Weighted clusters for the SU(3) Heisenberg model on a 1/6-depleted triangular lattice, J = (1, 0.4, 0.6)

SU(3) spins, each with three colours, sit on an infinite triangular lattice with 1/6 of its sites removed. Its 2D cell has ten sites (A, B1 to B6, C1 to C3), and C2(1,−1) is C2 shifted by (1,−1) cells. Each cell's 24 bonds form three symmetry classes:
class 1, J₁ = 1: A–B1, A–B2, A–B3, A–B4, A–B5, A–B6 (making six-arm stars)
class 2, J₂ = 0.4: B1–B3, B1–B5, B2–B4, B2–B5, B3–B6, B4–B6 (making hexagons)
class 3, J₃ = 0.6: B1–C1, B1–C2, B2–C2(1,−1), B2–C3(0,−1), B3–C2, B3–C3, B4–C1(1,0), B4–C2(1,−1), B5–C1, B5–C3(0,−1), B6–C1(1,0), B6–C3 (making a connected net)
H = Σ J Pᵢⱼ counts each bond once. Pᵢⱼ swaps two sites' colours. Bound the ground-state energy per site, e.

Bounds are rounded outwards (lower ones down, upper ones up), and a tiny safety margin can shift even round values. Unless stated otherwise, gaps and percentages come from the printed numbers.

Let p₁, p₂, p₃ be the means of ⟨P⟩ over each class. Then e = 0.6 p₁ + 0.24 p₂ + 0.72 p₃. The contents of Young diagrams with at most three rows show 4p₃ ≥ −2 on a four-arm star (C1, B1, B5, B4(−1,0), B6(−1,0)), p₁ + 2p₂ + 2p₃ ≥ −2 on a five-arm star (B1, A, B3, B5, C1, C2) and 6p₁ ≥ −2 on a six-arm star (A, B1, B2, B3, B4, B5, B6). Multiplying by 0.12, 0.12 and 0.08 and summing gives e ≥ −0.6400.

Any state bounds e from above. These repeat a unit along the given cell vectors, perhaps with commuting or disjoint gates on top, so that interval arithmetic can evaluate them on the infinite lattice.
optimized unit | repeated by | e ≤
ten unentangled spins | (1,0) (0,1) | 10⁻⁶
one 10-site cluster | (1,0) (0,1) | −0.3653
one 10-site cluster joined by two 3-site gates | (1,0) (0,1) | −0.4059

For Anderson's cluster bound, spread one cell's total couplings, 6 for p₁, 2.4 for p₂ and 7.2 for p₃, over the matching terms in a cluster, to make an operator W. Averaged over its symmetry copies, ⟨W⟩ = 10e in the ground state, so e ≥ λ/10 for its lowest eigenvalue λ. The weights can be tuned, and other terms added with weights that cancel over equivalent places, since neither changes that average. These are five of 38 clusters tried with tuned weights, each the best trade-off of bound and simplicity in its size range, except IV, picked as a weaker contrast:
I, B1 with its five neighbours: B1, A, B3, B5, C1, C2
II, a triangle with five of its seven neighbours: B1, B5, C1, A, B2, B3, C2, C3(0,−1)
III, A with its six neighbours and two further sites: A, B1, B3, B5, B4, B2, B6, C1, C2
IV, a class-1 bond with five of its seven neighbours and two further sites: A, B1, B4, B3, B5, C1, C2, C1(1,0), C2(1,−1)
V, A with its six neighbours and four further sites: A, B1, B3, B5, B4, B2, B6, C1, C2, C3, C3(0,−1)

The table has certified lower bounds on e, with the number of free weights in brackets. The gap is from a row's best bound to the best trial state's energy, relative to 0.9259, that state's depth below the infinite-temperature energy 0.52.
cluster | sites | bonds by class | equal weights | tuned weights | added pair terms | added three-site terms | gap | seconds
I | 6 | 3+2+4 | −0.7415 | −0.6299 (2) | none free | −0.6146 (3) | 23% | 0.2
II | 8 | 4+3+6 | −0.6354 | −0.5908 (4) | −0.5855 (6) | −0.5772 (14) | 19% | 0.6
III | 9 | 6+6+4 | −0.7765 | −0.6103 (6) | −0.5948 (12) | −0.5730 (36) | 18% | 3
IV | 9 | 4+2+6 | −0.7496 | −0.6259 (4) | −0.6014 (10) | −0.5793 (27) | 19% | 2
V | 11 | 6+6+8 | −0.6337 | −0.5541 (8) | −0.5428 (20) | not run | 15% | 8
On V, tuned weights close 35% of the gap from −0.6337 and added pair terms 5.0%. The 8 sites of II beat the 9 of IV by 0.0021.

Number the sites of V from 1 to 11. Each row's terms share its weight evenly.
for | terms | equal weight | mean in a ground state of that W | tuned weight
p₁ | 1–2 | 1 | 0.127 | 1.63
p₁ | 1–3, 1–4 | 2 | 0.023 | 2.97
p₁ | 1–5 | 1 | −0.863 | 0.08
p₁ | 1–6, 1–7 | 2 | −0.353 | 1.32
p₂ | 2–3, 2–4 | 0.8 | −0.036 | 1.44
p₂ | 3–7, 4–6 | 0.8 | 0.084 | 0.68
p₂ | 5–6, 5–7 | 0.8 | −0.387 | 0.28
p₃ | 2–8, 2–9 | 1.8 | −0.617 | 2.25
p₃ | 3–9, 4–8 | 1.8 | −0.733 | 2.04
p₃ | 3–10, 4–11 | 1.8 | −0.660 | 1.92
p₃ | 6–11, 7–10 | 1.8 | −0.583 | 0.99
Equal weights let p₁ be −0.863 on 1–5 but 0.127 on the equivalent 1–2. Tuning gives these two terms the weights 0.080 and 1.6, and both means become −0.258 in a mixture of the tuned W's lowest states. For the Young diagrams [4,4,3], [5,3,3], [5,4,2], [6,3,2], [6,4,1], W's lowest levels are −5.5418, −5.5372, −5.2808, −5.1917, −4.2507, and no other sector goes below the least of them. With these rounded weights, interval Cholesky factorization proves W ≥ −5.5418, so e ≥ −0.5542. The table's −0.5541 comes from a separate certificate, with the weights tuned to seven decimals.

That optimum still tells apart operators that the lattice makes equivalent. Added terms equalize the sets (a), (b) and (c) in turn, each the best of up to four tried, using nine of the twelve further free weights.
set | added terms | mean just before its turn | weight
(a) | P on 2–10, 2–11 | 0.488 | 0.48
(a) | P on 3–8, 4–9 | 0.478 | 0.24
(a) | P on 5–10, 5–11 | 0.160 | −0.41
(a) | P on 6–8, 7–9 | 0.399 | −0.31
(b) | P on 3–11, 4–10 | 0.206 | 0.38
(b) | P on 5–8, 5–9 | 0.057 | −0.12
(b) | P on 6–9, 7–8 | 0.004 | −0.23
(b) | P on 6–10, 7–11 | 0.141 | −0.03
(c) | P on 2–6, 2–7 | 0.354 | 0.02
(c) | P on 3–4 | 0.394 | 0.16
(c) | P on 3–5, 4–5 | 0.351 | −0.09
(c) | P on 6–7 | 0.164 | −0.09
The eleven earlier weights are now 1.59, 2.95, 0.32, 1.14, 1.71, 0.72, −0.03, 2.36, 2.05, 2, 0.79. With this rounding, W ≥ −5.4304, so e ≥ −0.5431, a gain of 0.0111. With unrounded weights, the three steps bring 52.4%, 37.5% and 10.1% of the gain. The table's −0.5428 comes from a separate certificate, with all 20 free weights tuned to seven decimals.

The best lower bound is the table's entry for V with added pair terms, whose certificate isn't printed. So −0.5428 ≤ e ≤ −0.4059, which is 0.4059 to 0.5428 below the unentangled state's 0. Diagonalizing 10 sites with periods (1,0) (0,1) gives an uncertified −0.5062.
uncertified mean | optimum of cluster V | best trial state | difference × coefficient in e
p₁ | −0.2320 | −0.2604 | −0.0170
p₂ | −0.0780 | −0.4084 | −0.0793
p₃ | −0.5344 | −0.2107 | 0.2331
The last column adds up to 0.1368, which differs from cluster V's gap of 0.1369 owing to rounding.

Retuning cluster II, without added terms, at other values of J₃ gives these bounds, beside its uncertified means:
J₃ | e ≥ | p₁ | p₂ | p₃
0 | −0.4201 | −0.50 | −0.50 | 0.23
0.2 | −0.4531 | −0.49 | −0.49 | −0.18
0.4 | −0.5055 | −0.46 | −0.46 | −0.25
0.8 | −0.7180 | −0.26 | −0.06 | −0.57
1 | −0.8628 | −0.17 | −0.01 | −0.63
1.4 | −1.1788 | −0.06 | 0.002 | −0.68
Used as a trial state at another J₃, the original ground state has energy e + (1.2 p₃)(J₃ − 0.6), which can't be below that row's bound. Since e ≤ −0.4059, J₃ = 1.4 gives p₃ ≥ (−1.1788 + 0.4059)/0.96 ≥ −0.806 and J₃ = 0 gives p₃ ≤ (−0.4201 + 0.4059)/(−0.72) ≤ 0.020.